Bosons with frustrated hopping on the square-kagome lattice at filling 1/3

Each site of the infinite square-kagome lattice (a square array of squares of A sites, whose facing sides form triangles with a shared tip B) holds any number of bosons, n = b†b. An A site (2/3 of all) has 2 square bonds and 2 tip bonds, and a B site has 4 tip bonds.
H = Σ_square K_ij + ½ Σ_tip K_ij + Σ u_i, with K_ij = b_i†b_j + h.c. and u = ¾n(n − 1).
Bound e, the lowest energy per site at mean density ⟨n⟩ = 1/3.

Bounds and percentage ranges are rounded outwards (lower ends down, upper ends up). Gaps and other percentages come from the printed numbers.

Anderson's bound writes H as a sum of overlapping cluster Hamiltonians h, each at least its lowest level. A chemical potential handles the density: replacing u by v = u + 2.45n shifts e by 49/60. Each h conserves N = Σ n, so small N can be diagonalized (levels at or near the minimum are rounded down, to certified floors). For the tail of large N, h is bounded by a sum of one-site floors, since ±K_ij ≤ n_i + n_j.
A square bond has h = K₁₂ + (1/3)(v₁ + v₂). On |0, 2⟩, |1, 1⟩, |2, 0⟩ it is [32/15, √2, 0; √2, 49/30, √2; 0, √2, 32/15]. For N = 0…2 the lowest levels are 0, −0.18334, −0.1322. For whole n the floor is 0.25n² − (13/30)n ≥ 0.3n − 29/60 on each end, so h ≥ 0.3N − 29/30, which is at least −0.06667 from N = 3 on.
A tip bond, from A to B, has h = ½K₁₂ + (1/6)v₁ + ¼v₂. On |0, 2⟩, |1, 1⟩, |2, 0⟩ it is [1.6, ½√2, 0; ½√2, 49/48, ½√2; 0, ½√2, 16/15]. For N = 0…2 the lowest levels are 0, 0.0001, 0.1393. For whole n the floor is 0.125n² − (13/60)n ≥ 0.1n − 23/120 on A and 0.1875n² − 0.075n ≥ 0.1n on B, so h ≥ 0.1N − 23/120, which is at least 0.00833 from N = 2 on.
So e ≥ −49/60 + 2/3 × (−0.18334) + 4/3 × 0 ≥ −0.9389.

For the star of bonds around an A site, let h be 0.58u + 1.34n at the centre, plus the mean of 0.33u + 0.88n + K over its 2 square neighbours, plus the mean of 0.3u + 0.795n + 0.65K over its 2 tip neighbours. For N = 0…6 the lowest levels are 0, −0.07578, −0.0736, −0.0037, 0.1284, 0.3198, 0.5692. For whole n the floor is 0.435n² − 0.745n ≥ 0.3n − 0.61 on the centre, 0.12375n² − 0.18375n ≥ 0.3n − 0.4725 on each of 2 tips and 0.1125n² − 0.04n ≥ 0.3n − 0.23 on each of 2 tips, so h ≥ 0.3N − 2.015, which is at least 0.085 from N = 7 on.
For the star of bonds around a B site, let h be 0.4u + 0.86n at the centre, plus the mean of 0.18u + 0.46n + 0.7K over its 4 tip neighbours. For N = 0…5 the lowest levels are 0, −0.0236, −0.0284, −0.0152, 0.0154, 0.0633, and none is below 0.1283 from there to N = 10. For whole n the floor is 0.3n² − 0.14n ≥ 0.09n on the centre and 0.03375n² − 0.09375n ≥ 0.09n − 0.2475 on each of 4 tips, so h ≥ 0.09N − 0.99, which is at least 0 from N = 11 on.
The stars add up to H with u replaced by u + 2.45n, so e ≥ −49/60 + 2/3 × (−0.07578) + 1/3 × (−0.0284) ≥ −0.8767.

Trial states bound e from above. The best Gutzwiller product of one-site states that was found has probabilities P(0), P(1), … ≈ 0.569, 0.366, 0.061, 0.004, <0.001, … with |⟨b⟩| = 0.70 on A, and n = 0 on B; its phases are optimized over a 6-site cell. From its unrounded amplitudes, on-site energy 0.0735 and hopping −0.6453 give e ≤ −0.5718. Products of clusters of 2 and 1 sites, holding 1/2 of the square bonds, give −0.5769. Those of 3 sites, holding 1/2 of the square bonds and 1/2 of the tip bonds, give −0.5772. Those of 4 and 1 sites, holding all the square bonds, give −0.6167.

In the table, a cluster's bonds first have equal weights within a class, each with its share of its ends. Then each u, n and bond gets its own weight. The chemical potential is optimized for every entry. Sectors up to the listed N (lower for a row's smaller clusters) are certified one by one. A star's rim is the bonds among its tips. An asterisk means that the tail's floor is reached, so a higher N could do better. Gaps from the reweighted bounds to −0.6167 are relative to T = 0.656, the size of the hopping energy in the cluster product.
clusters | sites | N ≤ | states in the largest sector | e ≥ (equal) | e ≥ (reweighted) | gap | seconds
bonds | 2, 2 | 24 | 25 | −0.9389 | −0.9107 | 45% | 0.4
pairs of adjacent bonds of one class | 3, 3, 3 | 10 | 66 | −0.9138 | −0.8973* | 43% | 0.9
triangles | 3 | 5 | 21 | −0.6667 | −0.6667 | 7.6% | 0.05
4-rings + tip bonds | 4, 2 | 12 | 455 | −0.9031 | −0.8842* | 41% | 1
stars | 5, 5 | 9 | 715 | −0.8933 | −0.8754 | 39% | 2
stars with their rims | 5, 5 | 15 | 3876 | −0.6443 | −0.6219 | 0.79% | 80

Once averaged over the lattice's symmetries, a state has the same ⟨n⟩, ⟨u⟩ and ⟨K⟩ throughout each class, and reweighting exploits that. The optimum of the equally weighted stars with their rims has these uncertified averages (leaving out a cluster whose bonds' best weights are nearly 0, where any missing share lies):
part | averages | its best share of the class's u or K
α: 1 A site of degree 4 | ⟨n⟩ = 0.51, ⟨u⟩ = 0.056 | 0.53
β: 2 A sites of degree 2 | ⟨n⟩ = 0.49, ⟨u⟩ = 0.050 | 0.47
γ: 2 B sites of degree 2 | ⟨n⟩ = 0.001, ⟨u⟩ = 0.0001 | 0.99
2 square bonds α–β | ⟨K⟩ = −0.98 | 1.00
2 tip bonds α–γ | ⟨K⟩ = −0.01 | 0.50
2 tip bonds β–γ | ⟨K⟩ = −0.001 | 0.50
After reweighting, ⟨u⟩ = 0.053 on A sites, ⟨u⟩ = 0.0001 on B sites, ⟨K⟩ = −0.98 on square bonds and ⟨K⟩ = −0.005 on tip bonds. Leaving the weights of n, of u or of the bonds unoptimized gives −0.6323, −0.6418 or −0.6359. With all weights free, also making equivalent sites agree on every P(n) up to n = 4 gives −0.6218. Thus −0.6218 ≤ e ≤ −0.6167, and the Gutzwiller bound is too high by 6.8% to 7.7% of T.

With the hopping scaled by s, using reweighted triangles:
s | e ≥ | Gutzwiller e ≤ | its largest |⟨b⟩|
1/4 | −0.1667 | −0.1109 | 0.63
1/2 | −0.3334 | −0.2559 | 0.68
3/4 | −0.5001 | −0.4117 | 0.69
5/4 | −0.8334 | −0.7340 | 0.70
3/2 | −1.0001 | −0.8974 | 0.70
2 | −1.3334 | −1.2262 | 0.70
As e is concave in s, the true hopping energy at s = 1 is at least (−1.3334 + 0.6167)/1 = −0.7167 and at most (−0.6167 + 0.1667)/0.75 = −0.6.